Weighted clusters for the spin-1/2 Heisenberg model in a field on the trillium lattice, h = 3

Spins 1/2 sit on the infinite trillium lattice (a chiral cubic net with three triangles at each site). Its 3D cell has four sites (A1 to A4), and A2(0,0,−1) is A2 shifted by (0,0,−1) cells. Each cell's twelve bonds are equivalent, with J = 1: A1–A2, A1–A2(0,0,−1), A1–A3, A1–A3(0,1,0), A1–A4, A1–A4(1,0,0), A2–A3, A2–A3(1,0,0), A2–A4(1,0,1), A2–A4(1,−1,1), A3–A4(0,−1,0), A3–A4(0,−1,1).
H = Σ J Sᵢ·Sⱼ − h Σ Sᶻᵢ counts each bond once, with h = 3 and ħ = 1. Bound the ground-state energy per site, e.

Bounds are rounded outwards (lower ones down, upper ones up), and a tiny safety margin can shift even round values. Unless stated otherwise, gaps and percentages come from the printed numbers.

Let c be the mean of ⟨S·S⟩ over the bonds and m that of ⟨Sᶻ⟩ over the sites. Then e = 3c − 3m. Let each bond take the field 0.5 |J| from each end. One bond splits by its total Sᶻ, with levels −0.75, 0.25, −0.25, 0.75. Term by term, e ≥ −3 × 0.75 = −2.2500.

Any state bounds e from above. These repeat a unit along the given cell vectors, perhaps with commuting or disjoint gates on top, so that interval arithmetic can evaluate them on the infinite lattice.
optimized unit | repeated by | e ≤
twelve unentangled spins | (1,0,0) (0,1,0) (0,0,3) | −0.875 + 10⁻⁶
twelve spins with 36 commuting gates exp(−iθSᶻSᶻ), one a bond, in local axes | (1,0,0) (0,1,0) (0,0,3) | −0.9428
one 16-site cluster | (1,0,1) (1,0,−1) (0,2,0) | −0.9081
one 16-site cluster joined by four 4-site gates | (1,0,0) (0,2,−2) (0,1,1) | −0.9356

For Anderson's cluster bound, spread one cell's total couplings, 12 for c and −12 for m, over the matching terms in a cluster, to make an operator W. Averaged over its symmetry copies, ⟨W⟩ = 4e in the ground state, so e ≥ λ/4 for its lowest eigenvalue λ. The weights can be tuned, and other terms added with weights that cancel over equivalent places, since neither changes that average. These are six of 50 clusters tried with tuned weights, each the best trade-off of bound and simplicity in its size range, except V, picked as a weaker contrast:
I, A1 with four of its six neighbours: A1, A2(0,0,−1), A4(1,0,0), A2, A3
II, A1 with its six neighbours: A1, A2, A3, A4, A2(0,0,−1), A3(0,1,0), A4(1,0,0)
III, a triangle with six of its twelve neighbours: A1, A2, A3, A1(0,−1,0), A3(0,1,0), A4, A4(0,−1,0), A2(−1,0,0), A2(0,0,−1)
IV, a triangle with eight of its twelve neighbours and one further site: A1, A2, A3, A1(0,−1,0), A3(0,1,0), A4, A4(0,−1,0), A2(−1,0,−1), A2(−1,0,0), A2(0,0,−1), A4(1,0,0), A4(0,−1,1)
V, a triangle with six of its twelve neighbours and three further sites: A1, A2, A3, A4, A4(1,0,0), A4(0,−1,0), A4(1,0,1), A4(0,−1,1), A4(1,−1,1), A1(0,−1,1), A2(−1,0,−1), A3(1,1,0)
VI, a pentagon with nine of its 15 neighbours: A1, A3, A2(−1,0,0), A1(−1,0,0), A4, A4(0,−1,1), A3(0,1,0), A2(−1,0,−1), A4(0,−1,0), A4(0,0,1), A2, A3(−1,0,0), A1(0,−1,0), A1(−1,0,1)

The table has certified lower bounds on e, with the number of free weights in brackets. The gap is from a row's best bound to the best trial state's energy, relative to that energy's magnitude, 0.9428.
cluster | sites | bonds | equal weights | tuned weights | added pair terms | added three-site terms | gap | seconds
I | 5 | 6 | −1.4001 | −1.1786 (4) | −1.1786 (8) | −1.1786 (10) | 25% | 0.2
II | 7 | 9 | −1.4881 | −1.1251 (2) | −1.1251 (4) | −1.1251 (5) | 19% | 0.7
III | 9 | 11 | −1.4824 | −1.1093 (9) | −1.0851 (35) | −1.0749 (105) | 14% | 5
IV | 12 | 17 | −1.3544 | −1.0786 (14) | −1.0477 (66) | not run | 11% | 10
V | 12 | 15 | −1.3087 | −1.1558 (4) | −1.1347 (14) | −1.1215 (35) | 19% | 16
VI | 14 | 23 | −1.2544 | −1.0604 (18) | −1.0371 (96) | not run | 10% | 48
On VI, tuned weights close 62% of the gap from −1.2544 and added pair terms 7.5%. The 9 sites of III beat the 12 of V by 0.0466.

Number the sites of IV from 1 to 12. Each row's terms share its weight evenly.
for | terms | equal weight | mean in a ground state of that W | tuned weight
c | 1–2, 2–3 | 24/17 | −0.285 | 2.15
c | 1–3 | 12/17 | 0.060 | 2.01
c | 1–5, 3–4 | 24/17 | −0.346 | 1.47
c | 1–6, 3–7 | 24/17 | −0.221 | 1.72
c | 1–10, 3–9 | 24/17 | −0.382 | 1.52
c | 1–11, 3–12 | 24/17 | −0.382 | 1.52
c | 4–7, 5–6 | 24/17 | 0.087 | 0.68
c | 6–8, 7–8 | 24/17 | −0.463 | 0.32
c | 9–12, 10–11 | 24/17 | 0.250 | 0.61
m | 1, 3 | −2 | −0.287 | −6.83
m | 2 | −1 | 0.447 | −0.76
m | 4, 5 | −2 | 0.438 | −0.92
m | 6, 7 | −2 | 0.274 | −1.27
m | 8 | −1 | −0.059 | −0.16
m | 9, 10 | −2 | 0.441 | −1.03
m | 11, 12 | −2 | 0.441 | −1.03
Equal weights let m be −0.287 on site 1 but 0.447 on the equivalent site 2. Tuning gives these two terms the weights −3.4 and −0.76, and both means become 0.243 in a mixture of the tuned W's lowest states. For total Sᶻ = −1, 0, 1, 2, 3, W's lowest levels are −3.8871, −4.2344, −4.3158, −4.2935, −4.3157, and no other sector goes below the least of them. With these rounded weights, interval Cholesky factorization proves W ≥ −4.3159, so e ≥ −1.0790. The table's −1.0786 comes from a separate certificate, with the weights tuned to seven decimals.

That optimum still tells apart operators that the lattice makes equivalent. Added terms equalize the sets (a), (b) and (c) in turn, each the best of up to four tried, using 20 of the 52 further free weights.
set | added terms | mean just before its turn | weight
(a) | SˣSˣ + SʸSʸ on 1–7, 3–6 | 0.038 | −0.164
(a) | SˣSˣ + SʸSʸ on 1–8, 3–8 | 0.013 | −0.256
(a) | SˣSˣ + SʸSʸ on 1–9, 3–10 | 0.046 | 0.238
(a) | SˣSˣ + SʸSʸ on 2–4, 2–5 | 0.046 | 0.127
(a) | SˣSˣ + SʸSʸ on 2–11, 2–12 | 0.051 | 0.309
(a) | SˣSˣ + SʸSʸ on 4–10, 5–9 | −0.032 | −0.496
(a) | SˣSˣ + SʸSʸ on 4–12, 5–11 | 0.077 | 0.448
(a) | SˣSˣ + SʸSʸ on 6–9, 7–10 | −0.017 | −0.501
(a) | SˣSˣ + SʸSʸ on 6–10, 7–9 | 0.060 | 0.295
(b) | Sᶻ₁Sᶻ₇, Sᶻ₃Sᶻ₆ | 0.084 | 0.396
(b) | Sᶻ₁Sᶻ₈, Sᶻ₃Sᶻ₈ | 0.075 | 0.204
(b) | Sᶻ₁Sᶻ₉, Sᶻ₃Sᶻ₁₀ | 0.089 | −0.066
(b) | Sᶻ₂Sᶻ₅, Sᶻ₂Sᶻ₄ | 0.069 | 0.159
(b) | Sᶻ₂Sᶻ₁₁, Sᶻ₂Sᶻ₁₂ | 0.064 | −0.056
(b) | Sᶻ₄Sᶻ₁₀, Sᶻ₅Sᶻ₉ | 0.028 | −0.518
(b) | Sᶻ₄Sᶻ₁₂, Sᶻ₅Sᶻ₁₁ | 0.099 | −0.023
(b) | Sᶻ₆Sᶻ₉, Sᶻ₇Sᶻ₁₀ | 0.035 | −0.258
(b) | Sᶻ₇Sᶻ₉, Sᶻ₆Sᶻ₁₀ | 0.099 | 0.162
(c) | SˣSˣ + SʸSʸ on 1–4, 3–5 | 0.052 | −0.444
(c) | SˣSˣ + SʸSʸ on 2–9, 2–10 | 0.074 | 0.33
(c) | SˣSˣ + SʸSʸ on 6–7 | 0.027 | −0.136
(c) | SˣSˣ + SʸSʸ on 6–11, 7–12 | 0.096 | 0.399
(c) | SˣSˣ + SʸSʸ on 8–9, 8–10 | 0.016 | −0.149
The 16 earlier weights are now 2.308, 1.914, 1.569, 1.692, 1.696, 1.701, 0.608, 0.091, 0.421, −7.097, −0.945, −0.931, −1.158, −0.085, −0.793, −0.991. With this rounding, W ≥ −4.2388, so e ≥ −1.0597, a gain of 0.0193. With unrounded weights, the three steps bring 43%, 38% and 19% of the gain. The table's −1.0477 comes from a separate certificate, with all 66 free weights tuned to seven decimals.

The best lower bound is the table's entry for VI with added pair terms, whose certificate isn't printed. So −1.0371 ≤ e ≤ −0.9428, which is 0.0678 to 0.1621 below the unentangled state's −0.875. Diagonalizing 16 sites with periods (1,0,1) (1,0,−1) (0,2,0) gives an uncertified −0.9494.
uncertified mean | optimum of cluster VI | best trial state | difference × coefficient in e
c | −0.1011 | −0.0504 | 0.1521
m | 0.2446 | 0.2638 | −0.0576
The last column adds up to 0.0945, which differs from cluster VI's gap of 0.0943 owing to rounding.

Retuning cluster IV, without added terms, at other values of h gives these bounds, beside its uncertified means:
h | e ≥ | c | m
0 | −0.6420 | −0.21 | −0.0003
1 | −0.7005 | −0.20 | 0.11
2 | −0.8593 | −0.16 | 0.19
4 | −1.3492 | −0.05 | 0.30
5 | −1.7501 | 0.25 | 0.50
7 | −2.7501 | 0.25 | 0.50
Used as a trial state at another h, the original ground state has energy e + (−m)(h − 3), which can't be below that row's bound. Since e ≤ −0.9428, h = 5 gives m ≤ (−1.7501 + 0.9428)/(−2) ≤ 0.404 and h = 1 gives m ≥ (−0.7005 + 0.9428)/2 ≥ 0.121.